Is there a gap in a qutrit chain with the moves 010 ↔ 112 ↔ 211, 011 ↔ 101 ↔ 110 and 212 ↔ 221?

Each site of an infinite chain has the states |0⟩, |1⟩, |2⟩, and H = Σhᵢ, where hᵢ acts on 3 consecutive sites as 2P₁ + 3P₂ + P₃ + (1/2)P₄, with orthogonal projectors on
P₁: 2|010⟩ + |112⟩ + |211⟩
P₂: 2|011⟩ − 3|101⟩ + |110⟩
P₃: |212⟩ + |221⟩
P₄: |120⟩
Bound Δ, the infimum of the positive spectrum over all finite defects and domain walls between zero-energy states.

All bounds are rounded outwards (lower ones down, upper ones up).

The moves conserve the count N(1) − N(2). Up to period 3, the repeating patterns on which no term acts are 0, 1, 2, 02, 002, 021 and 022.

On 4 sites, h₁+h₂ splits the strings on which it acts into connected classes. Those with the lowest nonzero levels are:
the 9 strings connected to 0011: characteristic polynomial x⁵(7x² − 32x + 18)(7x² − 38x + 30), eigenvalues 0 (×5), (16 − √130)/7, (19 − √151)/7, (16 + √130)/7, (19 + √151)/7
0100 1120 2011 2101 2110: [[56,28,0,0,28], [28,35,0,0,14], [0,0,36,−54,18], [0,0,−54,81,−27], [28,14,18,−27,23]]/42, characteristic polynomial x²(84x³ − 462x² + 694x − 207), eigenvalues 0 (×2), 0.394, 2.03, 3.07
0120 (and 3 more with this spectrum): 1/2
2120 2210: [[2,1], [1,1]]/2, characteristic polynomial 4x² − 6x + 1, eigenvalues (3 − √5)/4, (3 + √5)/4
2122 2212 2221: [[1,1,0], [1,2,1], [0,1,1]]/2, eigenvalues 0, 1/2, 3/2

On 5 sites, h₁+h₂+h₃ has these lowest classes:
the 26 strings connected to 00010: eigenvalues 0 (×9), 0.0875, 0.318, 0.395, 0.523, …
the 29 strings connected to 00011: eigenvalues 0 (×11), 0.250, 0.346, 0.366, 0.457, …
00100 01120 02011 02101 02110 10120 11020: [[56,28,0,0,28,0,0], [28,71,0,0,14,−54,18], [0,0,36,−54,18,0,0], [0,0,−54,81,−27,0,0], [28,14,18,−27,23,0,0], [0,−54,0,0,0,102,−27], [0,18,0,0,0,−27,9]]/42, characteristic polynomial x²(2352x⁵ − 21168x⁴ + 64288x³ − 73178x² + 22368x − 621), eigenvalues 0 (×2), 0.0308, 0.420, 1.82, 3.04, …
the 9 strings connected to 01020: eigenvalues 0 (×2), 0.0719, 0.322, 0.818, 1.02, …
the 10 strings connected to 01022: characteristic polynomial x³(432x⁷ − 4320x⁶ + 17508x⁵ − 36840x⁴ + 42655x³ − 26328x² + 7585x − 720), eigenvalues 0 (×3), 0.176, 0.506, 1.20, 1.61, …
02120 02210 (and 3 more with this spectrum): [[2,1], [1,1]]/2, characteristic polynomial 4x² − 6x + 1, eigenvalues (3 − √5)/4, (3 + √5)/4
21220 22120 22210: [[1,1,0], [1,3,1], [0,1,1]]/2, characteristic polynomial (2x − 1)(4x² − 8x + 1), eigenvalues (2 − √3)/2, 1/2, (2 + √3)/2

Lower bounds. Let εₘ be the least nonzero level of m consecutive terms with open ends. Terms more than 2 apart commute, so their products are ≥ 0, and ‖h‖ ≤ 3. Squaring the block and adding its translates, as Knabe did, then gives Δ ≥ (mεₘ − 2² × 3)/(m − 2), which no length below makes positive. A semidefinite program also looks for a γ for which H² − γH splits into positive m-term pieces and positive distant products, so Δ ≥ γ.
m | largest matrix | εₘ ≥ | in the class of | unknowns in the program | γ | seconds
3 | 29 | 0.0307 | 00100 | 40 | fails (≈ −2.9) | 0.06
4 | 106 | 0.0179 | 000010 | – | not run | 0.04
5 | 317 | 0.000473 | 0000011 | – | not run | 0.2

Upper bounds. H maps a finite defect in such patterns only to other shapes and positions of it, and any positive level among these is at least Δ (z is the Bloch phase per step, tried at ±1). A search of hundreds of defects for low levels gave these examples:
- …000 120212 000… and …000 120221 000… form a closed class, which stays in place. On it 2H = [[3,1], [1,2]]. Here the lowest level is (5 − √5)/4 ≤ 0.6910.
- …000 212 000… and …000 221 000… form a closed class, which stays in place. On it 2H = [[2,1], [1,1]]. Here the lowest level is (3 − √5)/4 ≤ 0.1910.
- …111 0 111… only hops, in steps of 1. On it 14H = 42 − 27z − 27z⁻¹ + 6z² + 6z⁻². Its rank is 0 at z = 1 but 1 at z = −1. So a band rises continuously from zero, as about 0.21 times the squared change in wave number.

Hence Δ = 0, and no block of any length could give a positive bound.